Delsarte–Yudin and Cohn–Woo three-point bounds for 32 axes on ℝP⁶ with the frame potential (1 − r²)⁴

N = 32 undirected axes in ℝ⁷ act as classical particles. Two at an angle θ have the distance r = sin θ. The energy E sums (1 − r²)⁴ over all 496 pairs, and E₀ is its minimum.

Bounds are rounded outwards (lower ones down, upper ones up) after allowing for numerical error, which can move even a round value. The percentages that pairs and triples leave or close come from the printed bounds.

With t = cos²θ, a pair has f(t) = t⁴. The zonal polynomials of ℝP⁶ are P₁ = (7t − 1)/6, P₂ = (33t² − 18t + 1)/16, P₃ = (143t³ − 143t² + 33t − 1)/32, P₄ = (4199t⁴ − 6188t³ + 2730t² − 364t + 7)/384, … By the addition theorem, each structure factor S_k = 1 + (1/16) Σ_pairs P_k(t) is a sum of squares. For h = Σ c_k P_k,
E = 512 c₀ − 16 h(1) + Σ_pairs (f − h) + 16 Σ_(k≥1) c_k S_k,
so E₀ ≥ 512 c₀ − 16 h(1) if h ≤ f and c₁, c₂, … ≥ 0.

Where should h touch f? The uniform moments are ⟨t^j⟩ = 1/7, 1/21, 5/231, … If S₁ to S_m vanished, a particle's 31 partners would have Σ t^j = 32⟨t^j⟩ − 1 = 25/7, 11/21, −71/231, … up to j = m. Rule m, the Gauss or Radau quadrature for these sums, puts w partners at each root t of a polynomial. As f's derivatives are nonnegative, its Hermite interpolant there is an h ≤ f. Each has c_k ≥ 0, and proves E₀ ≥ 16 Σ w f. The last column is the rule's own 1 + Σ w P_(m+1)(t), which no real configuration can make negative. All entries are calculated from the unrounded t and w.
m | polynomial | t (w) | f(t) | lower bound | S_(m+1)
1 | 217t − 25 | 0.115 (31) | 0.0001762 | 0.087 | −0.23
2 | t(75t − 11) | 0 (6.65), 0.147 (24.35) | 0, 0.0004627 | 0.1802 | 1.7
At m = 3, 33t² + 108t − 13 has a root outside (0, 1). Rule 2 has S₄ = 0.79, S₅ = 0.87, S₆ = 1.2, S₇ = 0.79, S₈ = 1.1, and nothing negative up to k = 14, so by duality those degrees add nothing.

For an explicit h of degree 2, round the nodes to 0, 0.15, 0.15 (doubled where h is tangent). Calculated unrounded and shown to 7 decimals, f's divided differences are
order 0: 0, 0.0005063, 0.0005063
order 1: 0.003375, 0.0135
order 2: 0.0675
h = 0.003375t + 0.0675t(t − 0.15)
= −0.00675t + 0.0675t²
= 0.00225 + 0.0257727 P₁ + 0.0327273 P₂.
Here f − h = t(t − 0.15)² f⁽³⁾(ξ)/6 ≥ 0, h(1) = 0.06075 and E₀ ≥ 0.179.

Could real particles follow rule 2? Call its shells A, B. The polynomials ℓ_a = Σ ℓ_ak P_k that are 1 on shell a and 0 on the others are 0.026 − 5.8442 P₁, 0.974 + 5.8442 P₁. Sums of their products would be uniform averages, so a pair in shell c, at t, would carry 32 Σ ℓ_ak ℓ_bk P_k(t)/n_k − ℓ_a(1)δ_bc − ℓ_b(1)δ_ac triangles with the other sides a and b, where n_k = 1, 27 counts harmonics. The table uses the unrounded t and ℓ.
ab on c | Gram determinant (best signs) | count
AA on A | 1 | 4.911
AB on A | 0.853 | 0.738
BB on A | 0.707 | 23.613
AA on B | 0.853 | 0.201
AB on B | 0.707 | 6.448
BB on B | 0.672 | 16.903
The counts aren't all integers.

For three distinct particles x, y, z let u = x·y, v = x·z, p = y·z − uv and q = (1 − u²)(1 − v²). The zonal polynomials of the azimuths about x become Q₀ = 1, Q₁ = p, Q₂ = (6p² − q)/5, Q₃ = (8p³ − 3pq)/5, Q₄ = (80p⁴ − 48p²q + 3q²)/35, Q₅ = (24p⁵ − 20p³q + 3pq²)/7, … Averaged over triples, for i, j of the parity of k, M_k[i, j] = 30⟨u^i v^j Q_k⟩ + ⟨u^(i+j) (1 − u²)^k⟩ is positive semidefinite, by the same addition theorem, and the Gram determinant requires q ≥ p². A semidefinite program adds this up to total degree D, and interval arithmetic verifies its bound (D = 20 lost precision and is left out).
D | moments | nearest shells t (w) with w > 0.06, uncertified | lower bound | seconds
8 | 14 | 0 (6.6), 0.15 (24.4) | no gain | 0.3
12 | 33 | 0 (6.6), 0.15 (24.4) | no gain | 0.5
16 | 63 | 0 (6.6), 0.15 (24.4) | no gain | 1.3

The best of 1000 numerical descents has, numerically, 9 kinds of site, with t from 0 to 0.231. Its verified energy gives 0.1802 ≤ E₀ ≤ 0.2428. Pairs alone leave 26% of the upper bound. Triples close 0% of that at D = 8, 0% at D = 12 and 0% at D = 16, leaving 26%.